The saturation field of the Hubbard model on the dimerized chain

Spin-½ electrons move on an infinite one-dimensional lattice with sites A and B in each cell. Each cell's bonds, with the far end's cell offset in brackets, are of two types:
  α (strong): A–B, with t = 1
  β (weak): B–A(1), with t = 0.8
Each site has two bonds.

  H = −Σ_bonds t T_ij + Σ_sites (U/2) q_i²,

with T_ij = Σ_σ (c†_iσ c_jσ + h.c.) and q_i = n_i − 1. Here U = 2. There is n = 1 electron per site. A field adds −ω times the total Sᶻ. What is the least ω = ω_c at which the state with all spins up is a ground state?

Bounds are rounded outwards (lower ones down, upper ones up), and Lanczos's values of Δ up. Percentages come from the printed bounds.

A lower bound on ω_c. The polarized state cannot hop, and is an eigenstate of H with energy 0 per site. If one flipped spin changes H by Δ, a dilute gas of them wins for ω < −Δ. Apply S⁻_A − S⁻_B, summed over the cells R with phase exp(ikR) at k = 0. Lanczos's recursion from this state has the diagonal elements 0, 2, 2, 2, 2 and squared couplings 6.56, 128/41, 3524/1025, 2624/881. Two vectors give Δ = 1 − √(1 + 6.56) ≤ −1.7495, and further ones −2.0214, −2.0933 and −2.1127.
A larger basis has every configuration, up to translation, that H reaches in a few steps from a flip within one site. With 50 of them, the lowest Δ is about −2.123 at k = 0, −2.097 at π/6, −2.018 at π/3, −1.891 at π/2, −1.721 at 2π/3, −1.519 at 5π/6 and −1.368 at π. At k = 0 the proved bounds are:
steps | configurations | ω_c is at least
1 | 6 | 1.7495
2 | 10 | 2.0242
3 | 14 | 2.0933
4 | 18 | 2.1131
6 | 26 | 2.1217
9 | 38 | 2.1228
Going on to 50 configurations adds nothing at this precision.
The flip can also fall apart. A hole at k = 0 changes H by at most −0.8000, and a distant down electron at k = 0 by at most −0.8000, so ω_c ≥ 1.6, which is no better.

An upper bound. Spread the terms of one cell of H − ωSᶻ over equivalent places in a cluster operator h, or in several (I, II, …). The whole is then a positive sum of symmetric copies of these, so if all spins up is lowest in each, it is an exact ground state. The table has the least ω for which this was proved, with each type of term's total shared equally and with the shares optimized. In equal sharing, each of several clusters counts once for every symmetric copy that it has per cell. All sites are equivalent. Sites are named by position, so B1 is site B of cell 1.
row | sites | bonds | equal weights | optimized | excess over 2.1228 | seconds
(a) | A0 B0; B0 A1 | 1α; 1β | 3.124 | 2.737 | 29% | <0.1
(b) | A0 B0 A1 | 1α 1β | 2.782 | 2.448 | 15% | <0.1
(c) | A0 B0 A1 B1 | 2α 1β | 3.038 | 2.312 | 8.9% | <0.1
(d) | A0 B0 A1 B1 A2 | 2α 2β | 2.639 | 2.235 | 5.3% | 0.3
(e) | A0 B0 A1 B1 A2 B2 | 3α 2β | 2.639 | 2.193 | 3.3% | 0.6
(f) | A0 B0 A1 B1 A2 B2 A3 | 3α 3β | 2.529 | 2.166 | 2.0% | 3

Row (a), with sites numbered from 1 as listed, has bonds α 12 in I and β 12 in II. At ω = 2.74, take
  h on I = −T_12 + 1.111(q_1² + q_2²)/2 − 3.044(Sᶻ_1 + Sᶻ_2)/2.
  h on II = −0.8 T_12 + 0.889(q_1² + q_2²)/2 − 2.436(Sᶻ_1 + Sᶻ_2)/2.
All spins up has −1.522 and −1.218. With Sᶻ lower by ½, 1, 3/2, … the lowest levels exceed that by about 0.32, 0.002, 1.84, 3.04 on I; 0.25, 0.002, 1.47, 2.44 on II. So ω_c ≤ 2.74. The table's 2.737 has a separate certificate, not shown, with less rounded coefficients.

Row (b) has bonds α 12, β 23. At ω = 2.45, take
  h = −T_12 − 0.8 T_23 + 0.414 q_1² + 1.424 q_2² + 0.162 q_3² − 1.361 Sᶻ_1 − 2.449 Sᶻ_2 − 1.09 Sᶻ_3.
All spins up has −2.45. The levels exceed that by about 0.21, 0.002, 0.70, 1.12, 3.54, 4.90. So ω_c ≤ 2.45. The table's 2.448 has a separate certificate.

Row (d) has bonds α 12 34, β 23 45. At ω = 2.24, take
  h = −0.366 T_12 − 0.634 T_34 − 0.651 T_23 − 0.149 T_45 + 0.103 q_1² + 0.656 q_2² + 0.862 q_3² + 0.432 q_4² − 0.053 q_5² − 0.469 Sᶻ_1 − 1.251 Sᶻ_2 − 1.588 Sᶻ_3 − 0.988 Sᶻ_4 − 0.184 Sᶻ_5.
All spins up has −2.24. The levels exceed that by about 0.0009, 0.002, 0.04, 0.14, 0.41, 0.60, 1.42, 1.89, 3.54, 4.48. So ω_c ≤ 2.24. The table's 2.235 has a separate certificate.

Row (e) has bonds α 12 34 56, β 23 45. At ω = 2.2, take
  h = −0.334(T_12 + T_56)/2 − 0.666 T_34 − 0.8(T_23 + T_45)/2 + 0.002(q_1² + q_6²)/2 + 0.65(q_2² + q_5²)/2 + 1.348(q_3² + q_4²)/2 − 0.435(Sᶻ_1 + Sᶻ_6)/2 − 1.359(Sᶻ_2 + Sᶻ_5)/2 − 2.606(Sᶻ_3 + Sᶻ_4)/2.
All spins up has −2.2. The levels exceed that by about 0.04, 0.003, 0.05, 0.08, 0.23, 0.33, 0.73, 0.98, 1.67, 2.07, 3.55, 4.40. So ω_c ≤ 2.2. The table's 2.193 has a separate certificate.

Row (f) is best, and equal weights reach only 2.529. Result: 2.1228 ≤ ω_c ≤ 2.166. So no larger complex can lie more than 0.0432 per flip below the best of the trial states. The upper bound comes from row (f), by a separate certificate that is not shown.